Six strictly correlated dipoles in a dome-shaped dot with a Gaussian core

In the continuous plane, six dipoles have a density ρ that is the sum of a part ∝ exp(−r²), holding 1, and a part ∝ (1 − r²/36) for r < 6, holding 5. Pairs at distance d repel with w = 1/d³. V is the least mean repulsion of any plan, a joint distribution of the 6 positions with density ρ.

Bounds on V are rounded outwards (lower ones down, upper ones up), and percentages come from the printed numbers unless stated otherwise.

A first bound uses only ∫r²ρ = 1·1 + 5·12 = 61. As Σ_{i<j} d² = 6Σ|r_i|² − |Σr_i|², the mean d² of the 15 pairs is at most (2/5)·61 = 24.4, and since w is falling and convex in d², V is at least 15 times w at that d²: V ≥ 0.124.

Upper bounds. The mean number N(r) within r is 1, 2, … at r = 1.07, 1.97, 2.85, 3.64, 4.46. Cut ρ into 2400 thin annuli of equal weight, deal them into 400 equally likely configurations, optimize each one's angles and rotate it at random. Placing dipoles at N(r) = t, 1 + t, 2 + t, … for 0 < t < 1 gives V ≤ 0.40332, the zigzag t, 2 − t, 2 + t, 4 − t, 4 + t, … gives 0.34614, and annealing the deal gives 0.34288 (6 s).

Lower bounds. Suppose w ≥ g = u(r) + u(r′) + Σ_{l≤L} K_l(r, r′) cos lθ at all radii and mutual angles θ, where each kernel K_l is positive semidefinite. Summed over all pairs and self-pairs, its term is a sum of squared multipole moments, which average at least those of ρ (zero for l > 0). So V ≥ 5∫ρu + ½∬ρρK₀ − ½Σ∫ρK_l(r, r). A semidefinite program finds g in 18 radial splines, and interval arithmetic checks it everywhere, lowering it slightly where needed. Gaps to the best plan are relative to its repulsion:
L | unknowns | V ≥ | gap | time | g at r = r′ = 2.8
0 | 171 | 0.21253 | 38% | 7 s | 0.00569
1 | 342 | 0.31754 | 7.4% | 7 s | 0.01480 + 0.01315 cos θ
2 | 513 | 0.33866 | 1.2% | 7 s | 0.02453 + 0.02745 cos θ + 0.00861 cos 2θ
3 | 684 | 0.34148 | 0.41% | 8 s | 0.02786 + 0.03179 cos θ + 0.01182 cos 2θ + 0.00219 cos 3θ
4 | 855 | 0.34152 | 0.40% | 10 s | 0.02808 + 0.03216 cos θ + 0.01206 cos 2θ + 0.00235 cos 3θ + 0.00007 cos 4θ

So 0.34152 ≤ V ≤ 0.34288. What follows is uncertified. In the best plan, multipole fluctuations account for 9% of the unrounded gap (l = 0), 18% (l = 1), 5% (l = 2), 3% (l = 3) and 3% (l = 4). The rest is any other l, w − g on the plan's pairs, and discretization.

The bound's derivative approximates the Kantorovich potential v = δV/δρ; a trap −v would balance the repulsion. The last three columns are averages over the best plan, for a dipole at r and for the count within r:
r | N(r) | ρ | v − v(5.4) | outward force | distance to nearest neighbour | count's variance
0.41 | 0.20 | 0.36 | 0.440 | 0.11 | 2.3 | 0.16
0.76 | 0.60 | 0.27 | 0.391 | 0.16 | 2.1 | 0.24
1.2 | 1.16 | 0.16 | 0.312 | 0.18 | 2.1 | 0.22
1.7 | 1.71 | 0.099 | 0.224 | 0.16 | 2.2 | 0.38
2.2 | 2.25 | 0.079 | 0.155 | 0.12 | 2.4 | 0.28
2.6 | 2.70 | 0.072 | 0.114 | 0.086 | 2.7 | 0.21
3.1 | 3.31 | 0.065 | 0.0775 | 0.061 | 3.1 | 0.27
3.5 | 3.82 | 0.058 | 0.0561 | 0.046 | 3.3 | 0.38
3.9 | 4.33 | 0.051 | 0.0392 | 0.038 | 3.4 | 0.42
4.3 | 4.82 | 0.043 | 0.0256 | 0.032 | 3.6 | 0.16
4.9 | 5.45 | 0.029 | 0.00975 | 0.025 | 3.8 | 0.25
5.4 | 5.82 | 0.017 | 0 | 0.019 | 4.3 | 0.15

How closely the rounded series for g follow w at r = r′ = 2.8 (rounded and not yet lowered, they can slightly exceed it):
θ | w | L = 1 | L = 2 | L = 4
15° | 2.56061 | 0.02750 | 0.05850 | 0.07129
30° | 0.32843 | 0.02619 | 0.05261 | 0.06193
45° | 0.10161 | 0.02410 | 0.04394 | 0.04909
60° | 0.04555 | 0.02138 | 0.03395 | 0.03575
75° | 0.02524 | 0.01820 | 0.02418 | 0.02433
90° | 0.01611 | 0.01480 | 0.01592 | 0.01609
105° | 0.01140 | 0.01140 | 0.00997 | 0.01101
120° | 0.00877 | 0.00823 | 0.00650 | 0.00829
150° | 0.00632 | 0.00341 | 0.00506 | 0.00622
180° | 0.00569 | 0.00165 | 0.00569 | 0.00570

Each program's dual is a relaxed pair distribution. In any plan 6 + 2⟨Σ_{i<j} cos lθ⟩ is a mean square, but these distributions need to keep it nonnegative only for l ≤ L:
l | L = 1 | L = 2 | L = 4 | plan
1 | 0.5 | 0.8 | 0.4 | 0.1
2 | −17 | 2.0 | 2.3 | 2.8
3 | 17 | −6 | 0.7 | 0.2
4 | 21 | 22 | 11 | 16
5 | −9 | 6 | 10 | 2.6
6 | 3 | 8 | 4 | 6

Some of the plan's configurations, as radii and angles from the outermost, with their repulsion before rounding:
5.6 at 0°, 3.5 at 143°, 2.9 at 227°, 2.6 at 58°, 2.0 at 316°, 0.29 at 150°: repulsion 0.324
5.2 at 0°, 3.8 at 145°, 3.5 at 231°, 2.2 at 59°, 1.8 at 316°, 0.51 at 170°: repulsion 0.336
5.0 at 0°, 3.9 at 137°, 3.8 at 229°, 1.9 at 55°, 1.7 at 310°, 0.68 at 179°: repulsion 0.353
4.7 at 0°, 4.0 at 133°, 3.9 at 231°, 1.7 at 56°, 1.6 at 309°, 0.84 at 179°: repulsion 0.367
4.6 at 0°, 4.5 at 176°, 3.0 at 268°, 2.8 at 88°, 1.0 at 356°, 1.0 at 179°: repulsion 0.348